SU(2) electrons at fillings 1/5, 9/10 and 4/3 of the lowest Landau level, above a metal gate

Electrons with two degenerate flavours on the infinite plane are confined to the lowest Landau level, with ν particles per flux quantum. Lengths are in magnetic lengths ℓ, and energies in e²/ℓ. A metal plane at distance 0.6 gives each charge an opposite image. The pair potential is v(r) = 1/r − 1/√(r² + 1.44), with transform v̂(k) = 2π(1 − exp(−1.2k))/k. We bound ε, the least interaction energy per particle less the uniform mean field, over all flavour states, in this projected model.

Bounds are rounded outwards: lower ones and their terms down, and upper ones (the trial states' energies) up. Gaps and percentages come from the printed numbers.

The guiding centres Rⱼ have a structure factor s = ⟨|Σⱼ exp(ik·Rⱼ)|²⟩/N ≥ 0, averaged over angles and without the mean density's peak. Write x = k² and [f] = ∫s f exp(−x/2) dx. A particle has on average aₘ = 2ν − 2(−1)ᵐ + [Lₘ] ≥ 0 partners of relative angular momentum m, with Laguerre's Lₘ(x). Swapping a pair's flavours gives −(−1)ᵐ, so the SU(2) generators' structure factor, also nonnegative, has moments [Lₘ]′ = 3 − (3/2)aₘ for even m and −3 + (1/2)aₘ for odd m. Pairs of holes can't be negative in number either, so aₘ ≥ 12 − 12/ν for odd m and 4 − 4/ν for even m. With U = v̂/(4π), ε = ε₀ + [U]/2, where ε₀ = −½∫U exp(−x/2) dx = −0.330370, rounded down. Since s ≥ 0, any W ≤ U has [W] ≤ [U], and any Y ≥ 0 has [Y] ≥ 0. A certificate is a W whose moment the constraints bound from below. Interval arithmetic proves each inequality for all x > 0.

ν = 1/5.
W = 0.32L₀ + 0.04L₁ = 0.36 − 0.04x ≤ U

x | 0.5 | 1 | 2.5 | 4 | 7 | 10 | 15
U | 0.4044 | 0.3494 | 0.2688 | 0.2273 | 0.1811 | 0.1546 | 0.1279
W | 0.3400 | 0.3200 | 0.2600 | 0.2000 | 0.0800 | −0.0400 | −0.2400

So [W] = 0.56 − 0.72ν + 0.32a₀ + 0.04a₁, and ε ≥ −0.330370 + 0.208000 = −0.122370.

ν = 9/10.
W = 0.1918L₀ − 0.0002L₁ − 0.00135L₂ + 0.00005L₃ = 0.1903 + 0.00275x − 0.0012x²/2 − 0.00005x³/6 ≤ U
Y = 0.0006L₀ − 0.0004L₁ + 0.0009L₂ − 0.0001L₃ = 0.001 − 0.0011x + 0.0006x²/2 + 0.0001x³/6 ≥ 0

x | 0.5 | 1 | 1.6 | 4 | 8.5 | 15
U | 0.4044 | 0.3494 | 0.3086 | 0.2273 | 0.1663 | 0.1279
W | 0.1915 | 0.1924 | 0.1931 | 0.1912 | 0.1652 | 0.0684
Y | 0.0005 | 0.0002 | 0.0001 | 0.0025 | 0.0236 | 0.1083

So [W] − [Y]′ = 0.3752 − 0.3806ν + 0.1927a₀ + 0.0001a₃, and ε ≥ −0.33037 + 0.01633 = −0.31404.

ν = 4/3.
W = 0.261L₀ + 0.014L₁ = 0.275 − 0.014x ≤ U

x | 0.5 | 1 | 2 | 4 | 6 | 10 | 15
U | 0.4044 | 0.3494 | 0.2888 | 0.2273 | 0.1933 | 0.1546 | 0.1279
W | 0.2680 | 0.2610 | 0.2470 | 0.2190 | 0.1910 | 0.1350 | 0.0650

So [W] ≥ 0.06366 + 0.261(a₀ − 1) + 0.014(a₁ − 3), and ε ≥ −0.33037 + 0.03183 = −0.29854.

Upper bounds come from Hartree–Fock states with full flavours and one partly filled. Uniform occupation f of a flavour gives its particles fε₀. Each crystal starts as named and is iterated towards self-consistency, which changes its pattern where marked. One crystal with nearly the same aₘ as another is left out.

State | ν = 1/5 | ν = 9/10 | ν = 4/3
uniform occupation | −0.06607 | −0.2973 | −0.2753
stripes | −0.09073 (period 4.4) | −0.2991 (period 5.5) | −0.2822 (period 4)
triangular Wigner crystal | −0.09823 | −0.2995 (of holes) | −0.2841
triangular crystal of 2-particle bubbles | −0.09499 (relaxed to a honeycomb) | – | −0.2798

Optimized lower bounds follow, first from the pair constraints up to a given m, and last with one group of them left out.

Constraints | ν = 1/5 | ν = 9/10 | ν = 4/3 | Time
s ≥ 0 alone | −0.33037 | −0.3304 | −0.3304 | –
m ≤ 1 | −0.11533 | −0.3193 | −0.2982 | 0.03 s
m ≤ 3 | −0.10299 | −0.3138 | −0.2982 | 0.04 s
m ≤ 5 | −0.10103 | −0.3136 | −0.2976 | 0.05 s
m ≤ 7 | −0.10076 | −0.3134 | −0.2970 | 0.06 s
m ≤ 11 | −0.10076 | −0.3131 | −0.2967 | 0.1 s
m ≤ 15 | −0.10074 | −0.3131 | −0.2965 | 0.2 s
m ≤ 19 | −0.10072 | −0.3131 | −0.2965 | 0.3 s
m ≤ 19 without aₘ ≥ 0 | −0.33037 | −0.3304 | −0.2965 | –
m ≤ 19 without the flavour channel | −0.10072 | −0.3136 | −0.2980 | –
m ≤ 19 without hole pairs | – | – | −0.3304 | –

With gaps relative to the best trial energy:
At ν = 1/5, −0.10072 ≤ ε ≤ −0.09823 (2.5%); at maximal polarization, the pair constraints of the one partly filled flavour give ε ≥ −0.10069.
At ν = 9/10, −0.3131 ≤ ε ≤ −0.2995 (4.5%); at maximal polarization, the pair constraints of the one partly filled flavour give ε ≥ −0.2996.
At ν = 4/3, −0.2965 ≤ ε ≤ −0.2841 (4.4%); at maximal polarization, the pair constraints of the one partly filled flavour give ε ≥ −0.2869.

The first amplitudes at the relaxations' optima are uncertified, and 0 means under 0.0005.

m | 0 | 1 | 2 | 3 | 4 | 5 | 6 | 7
pseudopotential Vₘ | 0.383 | 0.0727 | 0.0306 | 0.0173 | 0.0113 | 0.00812 | 0.00618 | 0.00490
ν = 1/5: aₘ with pair constraints | 0 | 0 | 0 | 0 | 0 | 0 | 0 | 0
in the best trial state | 0 | 0.01 | 0 | 0.17 | 0 | 0.71 | 0 | 1.38
ν = 9/10: aₘ with pair constraints | 0 | 2.43 | 3.19 | 0.47 | 0.62 | 3.09 | 0.78 | 5.49
in the best trial state | 0 | 3.56 | 0 | 3.56 | 0 | 3.56 | 0 | 3.56
ν = 4/3: aₘ with pair constraints | 1.00 | 3.20 | 2.54 | 4.34 | 1.00 | 3.00 | 1.00 | 4.90